Counting the bound states of a Hulthén potential with exponential terms

(a) A particle in three dimensions has H = −∇² + V with V = −6/(e^r − 1) − 2e^(−r) + 6e^(−2r) (ħ²/2m = 1). How many levels E₀ < E₁ < … lie below the continuum among s states? Also enclose the highest of them.
(b) As in (a), with V = −6/(e^r − 1) − 2e^(−r) + 10e^(−2r).

Bounds are rounded outwards (lower ones down, upper ones up). Gaps and percentages come from the rounded numbers as printed.

(a) All levels below are those among s states. On u = rψ, with u(0) = 0, H acts as −u″ + Vu. Put z = 1 − e^(−r) ∈ (0, 1), so that z′ = 1 − z and V = −6/z + 10 − 10z + 6z². The continuum starts at 0, which is also the min–max value of any level that doesn't exist.

The Hulthén potential V₀ = −9/z has levels eₙ = −(9 + (n + 1)²)²/(2n + 2)² while (n + 1)² < 9, and a continuum from −9. Since
  z(V − V₀ − 9) = 3 + z − 10z² + 6z³ = (1 − z)[(1 − z)(2 + 6z) + 1] ≥ 0
min–max gives E₂ ≥ −9 + 9 = 0. So there are at most two levels among s states.

Take φ = z e^(−r/2) and the orthogonal χ = (z − 3/4)φ. Matrix elements are taken as (g, Hh) = ∫(g′h′ + Vgh). Averaging over the normalized φ², ⟨zⁿ⁺¹⟩/⟨zⁿ⟩ = (n + 3)/(n + 4), so ⟨1/z²⟩ = 3, ⟨1/z⟩ = 3/2, ⟨z⟩ = 3/4, ⟨z²⟩ = 3/5, ⟨z³⟩ = 1/2 and ⟨z⁴⟩ = 3/7. Then
  (φ, Hφ) = ⟨1/z² − 9/z + 49/4 − 10z + 6z²⟩ = 3 − 27/2 + 49/4 − 15/2 + 18/5 = −43/20
  (φ, Hχ) = ⟨−3/(4z²) + 35/(4z) − 331/16 + 85z/4 − 29z²/2 + 6z³⟩ = −9/4 + 105/8 − 331/16 + 255/16 − 87/10 + 3 = 17/40
  (χ, Hχ) = ⟨9/(16z²) − 129/(16z) + 1801/64 − 169z/4 + 277z²/8 − 19z³ + 6z⁴⟩ = 27/16 − 387/32 + 1801/64 − 507/16 + 831/40 − 19/2 + 18/7 = −239/2240
  ‖χ‖² = ⟨9/16 − 3z/2 + z²⟩ = 9/16 − 9/8 + 3/5 = 3/80
The Ritz values solve (E + 43/20)(E + 239/84) = 289/60, so E₀ ≤ −1049/420 − √((73/210)² + 289/60) < −4.719 and E₁ ≤ −1049/420 + √((73/210)² + 289/60) < −0.275. That is below 0, so the count among s states is exactly two.

The Hulthén potential V₀ = −6/z has levels eₙ = −(6 + (n + 1)²)²/(2n + 2)² while (n + 1)² < 6, and a continuum from −6. Since
  V − V₀ − 35/6 = 25/6 − 10z + 6z² = 6(z − 5/6)² ≥ 0
min–max gives E₁ ≥ −25/4 + 35/6 = −5/12.

So −0.417 ≤ E₁ ≤ −0.275, a gap of 50% of its binding energy. Numerically (uncertified) E₁ ≈ −0.2820. On the same scale the lower bound misses it by 48%, and the upper by 2.5%.

(b) Put z = 1 − e^(−r) ∈ (0, 1), so that z′ = 1 − z and V = −6/z + 14 − 18z + 10z².

The Hulthén potential V₀ = −9/z has levels eₙ = −(9 + (n + 1)²)²/(2n + 2)² while (n + 1)² < 9, and a continuum from −9. Since
  z(V − V₀ − 9) = 3 + 5z − 18z² + 10z³ = (1 − z)[(1 − z)(2 + 10z) + 1] ≥ 0
min–max gives E₂ ≥ −9 + 9 = 0. So there are at most two levels among s states.

Take φ = z e^(−r/3) and the orthogonal χ = (z − 9/11)φ. Averaging over the normalized φ², ⟨zⁿ⁺¹⟩/⟨zⁿ⟩ = 3(n + 3)/(3n + 11), so ⟨1/z²⟩ = 20/9, ⟨1/z⟩ = 4/3, ⟨z⟩ = 9/11, ⟨z²⟩ = 54/77, ⟨z³⟩ = 810/1309 and ⟨z⁴⟩ = 729/1309. Then
  (φ, Hφ) = ⟨1/z² − 26/(3z) + 142/9 − 18z + 10z²⟩ = 20/9 − 104/9 + 142/9 − 162/11 + 540/77 = −80/63
  (φ, Hχ) = ⟨−9/(11z²) + 100/(11z) − 263/11 + 3152z/99 − 288z²/11 + 10z³⟩ = −20/11 + 400/33 − 263/11 + 3152/121 − 15552/847 + 8100/1309 = 1061/3927
  (χ, Hχ) = ⟨81/(121z²) − 1098/(121z) + 3940/121 − 20104z/363 + 60541z²/1089 − 378z³/11 + 10z⁴⟩ = 180/121 − 1464/121 + 3940/121 − 60312/1331 + 363246/9317 − 43740/2057 + 7290/1309 = −92/1309
  ‖χ‖² = ⟨81/121 − 18z/11 + z²⟩ = 81/121 − 162/121 + 54/77 = 27/847
The Ritz values solve (E + 80/63)(E + 1012/459) = 1125721/491589, so E₀ ≤ −5582/3213 − √((1502/3213)² + 1125721/491589) < −3.321 and E₁ ≤ −5582/3213 + √((1502/3213)² + 1125721/491589) < −0.153. That is below 0, so the count among s states is exactly two.

The Hulthén potential V₀ = −6/z has levels eₙ = −(6 + (n + 1)²)²/(2n + 2)² while (n + 1)² < 6, and a continuum from −6. Since
  V − V₀ − 59/10 = 81/10 − 18z + 10z² = 10(z − 9/10)² ≥ 0
min–max gives E₁ ≥ −25/4 + 59/10 = −7/20.

So −0.350 ≤ E₁ ≤ −0.153, a gap of 124% of its binding energy. Numerically (uncertified) E₁ ≈ −0.1583. On the same scale the lower bound misses it by 121%, and the upper by 3.3%.